Ising triangular tube, with J₁, J₂, J₃ and h

Each cell of an infinite triangular tube has spins a, b and c, each ±1. A prime marks a spin of the previous cell. The energy is the sum over cells of w = J₁(ab + bc + ac) + J₂(aa′ + bb′ + cc′) + J₃abc − h(a + b + c). Bound the least energy per cell, E₀, over all sequences, for (J₁, J₂, J₃, h) = (3, 1, 1, 1), (2, 1, 2, 4) and (1, 2, −2, 5).

A sequence is a walk v → v′ on 8 states, the last cell, and w(x) is the cost of appending x. For any function u, u(v′) − u(v) telescopes, so E₀ ≥ min [w + u(v′) − u(v)] over all steps. Any cycle's mean cost is an upper bound, and the best u reaches the minimum mean cycle.

For (3, 1, 1, 1), no step is cheaper than appending −++ to +−−, so E₀ ≥ −3 − 3 − 1 − 1 = −8. Let fₖ(v) = min [w + fₖ₋₁(v′)], with f₀ = 0, be the least cost of k steps from v.

v | w(+++) | w(++−) | w(+−+) | w(+−−) | w(−++) | w(−+−) | w(−−+) | w(−−−) | f₁ | f₂ | f₃ | f₄
+++ | 10 | −4 | −4 | −2 | −4 | −2 | −2 | 8 | −4 | −10 | −16 | −22
++− | 8 | −2 | −6 | 0 | −6 | 0 | −4 | 10 | −6 | −12 | −18 | −24
+−+ | 8 | −6 | −2 | 0 | −6 | −4 | 0 | 10 | −6 | −12 | −18 | −24
+−− | 6 | −4 | −4 | 2 | −8 | −2 | −2 | 12 | −8 | −14 | −20 | −26
−++ | 8 | −6 | −6 | −4 | −2 | 0 | 0 | 10 | −6 | −12 | −18 | −24
−+− | 6 | −4 | −8 | −2 | −4 | 2 | −2 | 12 | −8 | −14 | −20 | −26
−−+ | 6 | −8 | −4 | −2 | −4 | −2 | 2 | 12 | −8 | −14 | −20 | −26
−−− | 4 | −6 | −6 | 0 | −6 | 0 | 0 | 14 | −6 | −12 | −18 | −24

Cutting the walk into free pieces of k steps gives E₀ ≥ min fₖ/k = −8, −7, −20/3, −13/2. Karp's algorithm finds the cycle (++− +−+), which gives E₀ ≤ −6, leaving gaps of 10%, 5.0%, 3.3%, 2.5%. Gaps are relative to the full range of the energy per cell, from the minimum to the maximum mean cycle, 20. Take u = min [fₖ + 6k] over k = 0 to 4. Then no excess Δ = w + u(v′) − u(v) + 6 is negative:

v | u | Δ(+++) | Δ(++−) | Δ(+−+) | Δ(+−−) | Δ(−++) | Δ(−+−) | Δ(−−+) | Δ(−−−)
+++ | 0 | 16 | 2 | 2 | 2 | 2 | 2 | 2 | 14
++− | 0 | 14 | 4 | 0 | 4 | 0 | 4 | 0 | 16
+−+ | 0 | 14 | 0 | 4 | 4 | 0 | 0 | 4 | 16
+−− | −2 | 14 | 4 | 4 | 8 | 0 | 4 | 4 | 20
−++ | 0 | 14 | 0 | 0 | 0 | 4 | 4 | 4 | 16
−+− | −2 | 14 | 4 | 0 | 4 | 4 | 8 | 4 | 20
−−+ | −2 | 14 | 0 | 4 | 4 | 4 | 4 | 8 | 20
−−− | 0 | 10 | 0 | 0 | 4 | 0 | 4 | 4 | 20

Δ vanishes along +−+ → ++− → +−+, which repeats (++− +−+), so E₀ = −J₁ − J₂ − J₃ − h = −6. Other cycles, such as (++− −++), (++− −−+), (+−+ −++) and (+−+ −+−), have no excess either. In all, 12 steps on 6 states lie on such cycles. The largest eigenvalue of their adjacency matrix is the root 2.4142 of x² − 2x − 1, whose logarithm, 0.881, is the residual entropy per cell. Now vary h ≥ 0 alone. As E₀ is concave, certificates at the crossings and limits (not shown) prove the whole table.

a ground state | E₀ | range
(++− −−+) | −6 | 0 ≤ h ≤ 1
(++− +−+) | −5 − h | 1 ≤ h ≤ 9
(+++) | 13 − 3h | h ≥ 9

For (2, 1, 2, 4), no step is cheaper than appending −++ to +−−, so E₀ ≥ −2 − 3 − 2 − 4 = −11.

v | w(+++) | w(++−) | w(+−+) | w(+−−) | w(−++) | w(−+−) | w(−−+) | w(−−−) | f₁ | f₂ | f₃ | f₄
+++ | −1 | −7 | −7 | 3 | −7 | 3 | 3 | 13 | −7 | −16 | −25 | −34
++− | −3 | −5 | −9 | 5 | −9 | 5 | 1 | 15 | −9 | −18 | −27 | −36
+−+ | −3 | −9 | −5 | 5 | −9 | 1 | 5 | 15 | −9 | −18 | −27 | −36
+−− | −5 | −7 | −7 | 7 | −11 | 3 | 3 | 17 | −11 | −20 | −29 | −38
−++ | −3 | −9 | −9 | 1 | −5 | 5 | 5 | 15 | −9 | −18 | −27 | −36
−+− | −5 | −7 | −11 | 3 | −7 | 7 | 3 | 17 | −11 | −20 | −29 | −38
−−+ | −5 | −11 | −7 | 3 | −7 | 3 | 7 | 17 | −11 | −20 | −29 | −38
−−− | −7 | −9 | −9 | 5 | −9 | 5 | 5 | 19 | −9 | −18 | −27 | −36

So E₀ ≥ min fₖ/k = −11, −10, −29/3, −19/2. Karp's algorithm finds the cycle (++− +−+), which gives E₀ ≤ −9, leaving gaps of 7.1%, 3.6%, 2.4%, 1.8%. Gaps are relative to the full range, 28. Take u = min [fₖ + 9k] over k = 0 to 4. Then no excess Δ = w + u(v′) − u(v) + 9 is negative:

v | u | Δ(+++) | Δ(++−) | Δ(+−+) | Δ(+−−) | Δ(−++) | Δ(−+−) | Δ(−−+) | Δ(−−−)
+++ | 0 | 8 | 2 | 2 | 10 | 2 | 10 | 10 | 22
++− | 0 | 6 | 4 | 0 | 12 | 0 | 12 | 8 | 24
+−+ | 0 | 6 | 0 | 4 | 12 | 0 | 8 | 12 | 24
+−− | −2 | 6 | 4 | 4 | 16 | 0 | 12 | 12 | 28
−++ | 0 | 6 | 0 | 0 | 8 | 4 | 12 | 12 | 24
−+− | −2 | 6 | 4 | 0 | 12 | 4 | 16 | 12 | 28
−−+ | −2 | 6 | 0 | 4 | 12 | 4 | 12 | 16 | 28
−−− | 0 | 2 | 0 | 0 | 12 | 0 | 12 | 12 | 28

Δ vanishes along +−+ → ++− → +−+, which repeats (++− +−+), so E₀ = −J₁ − J₂ − J₃ − h = −9. Other cycles, such as (++− −++) and (+−+ −++), have no excess either. In all, 6 steps on 3 states lie on such cycles. The largest eigenvalue of their adjacency matrix is 2, whose logarithm, 0.693, is the residual entropy per cell. Now vary h ≥ 0 alone.

a ground state | E₀ | range
(++− +−+) | −5 − h | 0 ≤ h ≤ 8
(+++) | 11 − 3h | h ≥ 8

For (1, 2, −2, 5), no step is cheaper than appending +++ to −−−, so E₀ ≥ 3 − 6 − 2 − 15 = −20.

v | w(+++) | w(++−) | w(+−+) | w(+−−) | w(−++) | w(−+−) | w(−−+) | w(−−−) | f₁ | f₂ | f₃ | f₄
+++ | −8 | −2 | −2 | 0 | −2 | 0 | 0 | 14 | −8 | −16 | −24 | −32
++− | −12 | 2 | −6 | 4 | −6 | 4 | −4 | 18 | −12 | −20 | −28 | −36
+−+ | −12 | −6 | 2 | 4 | −6 | −4 | 4 | 18 | −12 | −20 | −28 | −36
+−− | −16 | −2 | −2 | 8 | −10 | 0 | 0 | 22 | −16 | −24 | −32 | −40
−++ | −12 | −6 | −6 | −4 | 2 | 4 | 4 | 18 | −12 | −20 | −28 | −36
−+− | −16 | −2 | −10 | 0 | −2 | 8 | 0 | 22 | −16 | −24 | −32 | −40
−−+ | −16 | −10 | −2 | 0 | −2 | 0 | 8 | 22 | −16 | −24 | −32 | −40
−−− | −20 | −6 | −6 | 4 | −6 | 4 | 4 | 26 | −20 | −28 | −36 | −44

So E₀ ≥ min fₖ/k = −20, −14, −12, −11. Karp's algorithm finds the cycle (+++), which gives E₀ ≤ −8, leaving gaps of 35%, 18%, 12%, 8.8%. Gaps are relative to the full range, 34. Take u = min [fₖ + 8k] over k = 0 to 4. Then no excess Δ = w + u(v′) − u(v) + 8 is negative:

v | u | Δ(+++) | Δ(++−) | Δ(+−+) | Δ(+−−) | Δ(−++) | Δ(−+−) | Δ(−−+) | Δ(−−−)
+++ | 0 | 0 | 2 | 2 | 0 | 2 | 0 | 0 | 10
++− | −4 | 0 | 10 | 2 | 8 | 2 | 8 | 0 | 18
+−+ | −4 | 0 | 2 | 10 | 8 | 2 | 0 | 8 | 18
+−− | −8 | 0 | 10 | 10 | 16 | 2 | 8 | 8 | 26
−++ | −4 | 0 | 2 | 2 | 0 | 10 | 8 | 8 | 18
−+− | −8 | 0 | 10 | 2 | 8 | 10 | 16 | 8 | 26
−−+ | −8 | 0 | 2 | 10 | 8 | 10 | 8 | 16 | 26
−−− | −12 | 0 | 10 | 10 | 16 | 10 | 16 | 16 | 34

Δ vanishes along +++ → +++, which repeats (+++), so E₀ = 3J₁ + 3J₂ + J₃ − 3h = −8. Other cycles, such as (+++ +−−), (+++ −+−) and (+++ −−+), have no excess either. In all, 7 steps on 4 states lie on such cycles. The largest eigenvalue of their adjacency matrix is the root 2.3028 of x² − x − 3, whose logarithm, 0.834, is the residual entropy per cell. Now vary h ≥ 0 alone.

a ground state | E₀ | range
(++− −−+) | −7 | 0 ≤ h ≤ 4
(+++ +−−) | −3 − h | 4 ≤ h ≤ 5
(+++) | 7 − 3h | h ≥ 5